Ground-state bootstrap of an anharmonic well in a magnetic field

A spinless particle of unit mass and charge moves in ℝ², with ħ = 1, in a uniform field B = 0.5 across the plane. H = ½(p − A)² + V, with A = ½B(−y, x) and
  V = −0.5x² + x⁴ + y² + y⁴ + 0.1x + xy².
Bound the ground energy E₀ on both sides.

Bounds, including those on V and trial energies, are rounded outwards (lower ones down, upper ones up). Widths, growth factors and percentages come from the printed numbers, and keep two significant digits.

Expanded,
  H = 0.5p_x² + 0.5p_y² − 0.25xp_y + 0.25yp_x + x⁴ + y⁴ + xy² − 0.46875x² + 1.03125y² + 0.1x.
Means are averaged over the symmetry y → −y with complex conjugation. The equations of motion are
  i[H, x] = p_x + 0.25y
  i[H, y] = p_y − 0.25x
  i[H, p_x] = 0.25p_y − 4x³ − y² + 0.9375x − 0.1
  i[H, p_y] = −0.25p_x − 4y³ − 2xy − 2.0625y
and stationarity gives
  O = y: ⟨p_y⟩ − 0.25⟨x⟩ = 0
  O = p_x: (20⟨p_y⟩ − 320⟨x³⟩ − 80⟨y²⟩ + 75⟨x⟩ − 8)/80 = 0
  O = xy: ⟨xp_y⟩ + ⟨yp_x⟩ − 0.25⟨x²⟩ + 0.25⟨y²⟩ = 0
  O = xp_x: (80⟨p_x²⟩ + 20⟨xp_y⟩ + 20⟨yp_x⟩ − 320⟨x⁴⟩ − 80⟨xy²⟩ + 75⟨x²⟩ − 8⟨x⟩)/80 = 0
  O = yp_y: (16⟨p_y²⟩ − 4⟨xp_y⟩ − 4⟨yp_x⟩ − 64⟨y⁴⟩ − 32⟨xy²⟩ − 33⟨y²⟩)/16 = 0
No operator lowers the ground energy, so ⟨O†[H, O]⟩ ≥ 0:
  O = x − iy: −⟨xp_y⟩ + ⟨yp_x⟩ + 0.25⟨x²⟩ + 0.25⟨y²⟩ + 1 ≥ 0
  O = p_x + ip_y: (−20⟨p_x²⟩ − 20⟨p_y²⟩ + 320⟨x³p_y⟩ − 320⟨y³p_x⟩ − 160⟨xyp_x⟩ + 80⟨y²p_y⟩ − 75⟨xp_y⟩ − 165⟨yp_x⟩ + 8⟨p_y⟩ + 480⟨x²⟩ + 480⟨y²⟩ + 80⟨x⟩ + 45)/80 ≥ 0
  O = p_x − ip_y: (20⟨p_x²⟩ + 20⟨p_y²⟩ − 320⟨x³p_y⟩ + 320⟨y³p_x⟩ + 160⟨xyp_x⟩ − 80⟨y²p_y⟩ + 75⟨xp_y⟩ + 165⟨yp_x⟩ − 8⟨p_y⟩ + 480⟨x²⟩ + 480⟨y²⟩ + 80⟨x⟩ + 45)/80 ≥ 0
  O = p_x − ix: (−160⟨p_x²⟩ + 40⟨xp_y⟩ − 40⟨yp_x⟩ − 640⟨x⁴⟩ − 160⟨xy²⟩ + 1110⟨x²⟩ − 16⟨x⟩ + 5)/160 ≥ 0
  O = p_y − iy: (−32⟨p_y²⟩ + 8⟨xp_y⟩ − 8⟨yp_x⟩ − 128⟨y⁴⟩ − 64⟨xy²⟩ + 126⟨y²⟩ + 32⟨x⟩ + 49)/32 ≥ 0
Products of x and p are Weyl-ordered.

The lowest Landau level and V ≥ −0.115, which a sum of squares proves, give E₀ ≥ 0.135. With mixed moments, H equals 1.03 + v†Gv, where the positive pivots of G's Gaussian elimination show that it is a sum of squares:
  v = (p_y, ip_x, y², x², iy, x, 1), G = [0.5, −0.09, 0, 0, −0.87, −0.125, 0; −0.09, 0.5, 0.48, −0.15, 0.125, 0.5, −0.02; 0, 0.48, 1, 0, −0.03, 0.5, −0.25; 0, −0.15, 0, 1, 0.01, 0, −0.5; −0.87, 0.125, −0.03, 0.01, 1.53125, 0.19, 0; −0.125, 0.5, 0.5, 0, 0.19, 0.53125, −0.1; 0, −0.02, −0.25, −0.5, 0, −0.1, 0.34], pivots ≈ 0.50, 0.48, 0.52, 0.91, 0.015, 0.0048, 0.025
So E₀ ≥ 1.03.

By themselves, squares O†O with O above weight 2 add nothing, since their leading terms can't cancel. They count in the rows that impose both ⟨O†O⟩ ≥ 0 and ⟨O†[H, O]⟩ ≥ 0. The weights are 1 for x and y and 2 for each momentum. The table has the least and greatest ⟨H⟩ that the constraints allow, for all O up to a weight, from exactly checked semidefinite duals. The width between them is relative to E₀ − min V ≈ 1.54.

constraints | free moments | lower | upper | width | seconds
squares only | 16 | 1.06 | none | — | 0.02
both, weight 2 | 13 | 1.06 | 2.03 | 0.63 | 0.04
both, weight 3 | 27 | 1.4223 | 1.482 | 0.039 | 0.1
both, weight 4 | 43 | 1.428212 | 1.4295 | 8.4×10⁻⁴ | 0.4
both, weight 5 | 70 | 1.42824624 | 1.4282489 | 1.7×10⁻⁶ | 2

A trial state with 46 oscillator states a mode gives E₀ ≤ 1.42824635. With constraints left out at weight 4, each bound's distance from the opposite end of the best interval, [1.42824624, 1.42824635], grows by the factor in brackets:

restriction | lower | upper
momenta appear in no product | 1.415 (×390) | 2.00 (×460)
no product of two momenta | 1.42797 (×8.0) | 1.4297 (×1.2)
no O above weight 2 mixes variables | 1.42784 (×12) | 1.4325 (×3.4)
⟨O†[H, O]⟩ ≥ 0 only to weight 3, stationarity kept | 1.4235 (×140) | 1.481 (×42)
⟨O†O⟩ only to weight 3 | 1.4242 (×120) | 1.450 (×17)

With ⟨H⟩ at most the trial state's energy, the constraints bound other means, beside uncertified values.

mean of | certified at weight 4 | an optimum with squares only
L = xp_y − yp_x | [0.01002, 0.01016] | 0.015
x² + y² | [0.58229, 0.58267] | 0.78
x | [−0.14618, −0.14550] | −0.079
x² − y² | [0.10117, 0.10155] | 0.21
(x² + y²)² | [0.63447, 0.63507] | 0.62

The trial states (x + iy)ᵐ exp(−(x² + y²)/4v) have energies
  m = 0: 0.25/v + 0.5625v + 6v² ≤ 1.514 at v = 0.26
  m = 1: 0.5/v − 0.25 + 1.125v + 18v² ≤ 3.135 at v = 0.23
At B = 0, weight 4 and a trial state put the ground energy in [1.411210, 1.411246], so the diamagnetic shift is in [0.0170002, 0.0170364]. Keeping the zero-field state adds B²⟨x² + y²⟩/8 ≈ 0.01831, which is 7.5% above the shift's upper bound. In other fields, at weight 4:

B | E₀ | ⟨xp_y − yp_x⟩
0.25 | [1.4154, 1.4168] | [0.0048, 0.0053]
0.75 | [1.4492, 1.4505] | [0.0148, 0.0155]
1 | [1.4785, 1.4797] | [0.0198, 0.0206]